Temple's bound with a proved gap for a 12-site piece of the triangular lattice in the Hubbard model

The sites, with one orbital each, lie on a triangular grid:

 1   2   3   4
   5   6       7
     8   9  10  11
              12

The 19 nearest-neighbour bonds are 1–2–3–4, 5–6, 8–9–10–11–12, 1–5, 2–5, 2–6, 3–6, 4–7, 5–8, 6–8, 6–9, 7–10, 7–11 and 10–12. The Hamiltonian is H = −t Σ hᵢⱼ + U Σ nᵢ↑nᵢ↓, where hᵢⱼ = Σσ (c†ᵢσ cⱼσ + h.c.) hops along a bond. Here t = −1 and U = 0.75, so energies are in units of |t|.

With six electrons and total spin 1, this finite lattice model has 23,166 multiplets, with energies E₀ ≤ E₁ ≤ …. We bound E₀ from both sides, using only products of the Hamiltonian with vectors.

Bounds are rounded outwards: lower ones (including Temple's ρ) down, and upper ones (the mean energies) up. Differences and percentages come from the printed numbers.

Temple's inequality says that a state with mean energy m and variance σ² gives E₀ ≥ m − σ²/(ρ − m), provided that m < ρ ≤ E₁. It follows from ⟨(H − E₀)(H − ρ)⟩ ≥ 0. A Ritz value for E₁ is an upper bound, so it can't serve as ρ. But the repulsion is positive, so no level Eⱼ falls as U grows, and at U = 0 all are known. The one-electron levels are −2.2445, −1.7357, −1.6049, −1.5170, −1.1950, −0.5876, −0.2452, 0.3135, 1.1054, 1.4830, 2.7097 and 3.5182. Listing their occupations from the lowest up, the free triplets begin:

level | occupations | energy
E₀ | 2211 | −11.0823
E₁ | 2121 | −10.9515
E₂ | 2112 | −10.8636
E₃ | 22101 | −10.7603
E₄ | 22011 | −10.6724
E₅ | 21201 | −10.6295
E₆–E₈ | 21111 | −10.5416
E₉ | 21021 | −10.4537
E₁₀ | 1221 | −10.4427
E₁₁ | 20211 | −10.4108
E₁₂ | 1212 | −10.3548
E₁₃ | 20121 | −10.3229
E₁₄ | 1122 | −10.2240

The free E₁ gives ρ = −10.952, but at U = 0.75 the best trial state has m = −10.630345, which is above it. So start from E₁₄ ≥ −10.224 and raise U in steps, with the start and the steps planned from the numerical low spectrum up to the final U. Eⱼ ≥ x means that at most j levels lie below x, so finding i of them in a window under x leaves at most j − i below the window, there and at all larger U. Residuals verify each value to 10⁻⁴ (0.7 s in all, without the planning).

U | known | eigenvalues found below that | conclusion
0.1 | E₁₄ ≥ −10.224 | −10.2497, −10.2821, −10.3392, −10.3708, −10.3790 | E₉ ≥ −10.380
0.2 | E₉ ≥ −10.380 | −10.3984, −10.4058, −10.4177 | E₆ ≥ −10.418
0.3 | E₆ ≥ −10.418 | −10.4268, −10.4783 | E₄ ≥ −10.479
0.45 | E₄ ≥ −10.479 | −10.4824, −10.5435 | E₂ ≥ −10.544
0.55 | E₂ ≥ −10.544 | −10.5678 | E₁ ≥ −10.568

So ρ = −10.568 is valid at U = 0.75, whereas such a chain from E₉ or E₁₂ is estimated to end near −10.60 or −10.63. The trial states are Lanczos vectors grown from the free ground triplet, which has Σ⟨nᵢ↑nᵢ↓⟩ = 0.0236 + 0.0936 + 0.0730 + 0.0542 + 0.0543 + 0.1336 + 0.0825 + 0.0141 + 0.0790 + 0.0627 + 0.0177 + 0.0135 = 0.7018, and so m ≈ −11.0823 + 0.75×0.7018. The tridiagonal matrix begins with −10.56, −5.03, −4.26, −3.54, −0.09 on its diagonal and 0.49, 2.76, 3.38, 4.08 beside it. Lehmann's bound is Temple's for the vector of the same Krylov space that makes it highest. Widths are shares of the 0.0753 that m gains in all.

Lanczos steps | m ≥ E₀ | σ² | ρ − m | Temple | width | Lehmann | width
0 | −10.555 | 0.240 | −0.013 | no bound | – | no bound | –
1 | −10.59897 | 0.0585 | 0.03097 | −12.49 | 2511% | −12.19 | 2113%
2 | −10.6106 | 0.0267 | 0.0426 | −11.24 | 836% | −11.03 | 557%
3 | −10.616 | 0.0192 | 0.048 | −11.02 | 537% | −10.82 | 271%
4 | −10.61893 | 0.0138 | 0.05093 | −10.89 | 360% | −10.73 | 148%
6 | −10.623 | 0.00856 | 0.055 | −10.78 | 208% | −10.670 | 62%
8 | −10.6258 | 0.00707 | 0.0578 | −10.75 | 165% | −10.651 | 33%
10 | −10.628 | 0.00534 | 0.060 | −10.717 | 118% | −10.643 | 20%
12 | −10.6295 | 0.00230 | 0.0615 | −10.667 | 50% | −10.6378 | 11%
15 | −10.6300 | 0.000534 | 0.0620 | −10.6387 | 12% | −10.6327 | 3.6%
20 | −10.63029 | 0.000108 | 0.06229 | −10.6321 | 2.4% | −10.63077 | 0.64%
25 | −10.630336 | 0.0000226 | 0.062336 | −10.63070 | 0.48% | −10.630427 | 0.12%
30 | −10.630345 | 0.000002931 | 0.062345 | −10.630393 | 0.064% | −10.630361 | 0.021%

Taking E₀ ≈ −10.630345, after eight steps the upper bound is off by 0.0045 and Temple's by 0.12. The inequality allows the admixed states to sit at ρ, 0.0623 above E₀, while their typical excitation energy σ²/(m − E₀) is 0.00707/0.0045 ≈ 1.6. The numerical E₁ ≈ −10.445 in place of ρ would narrow Temple's last bracket by a factor of 2.97. Temple's last bound is −10.630393, and Lehmann's best gives −10.630361 ≤ E₀ ≤ −10.630345. This triplet is nondegenerate, with the next at least 0.062345 higher.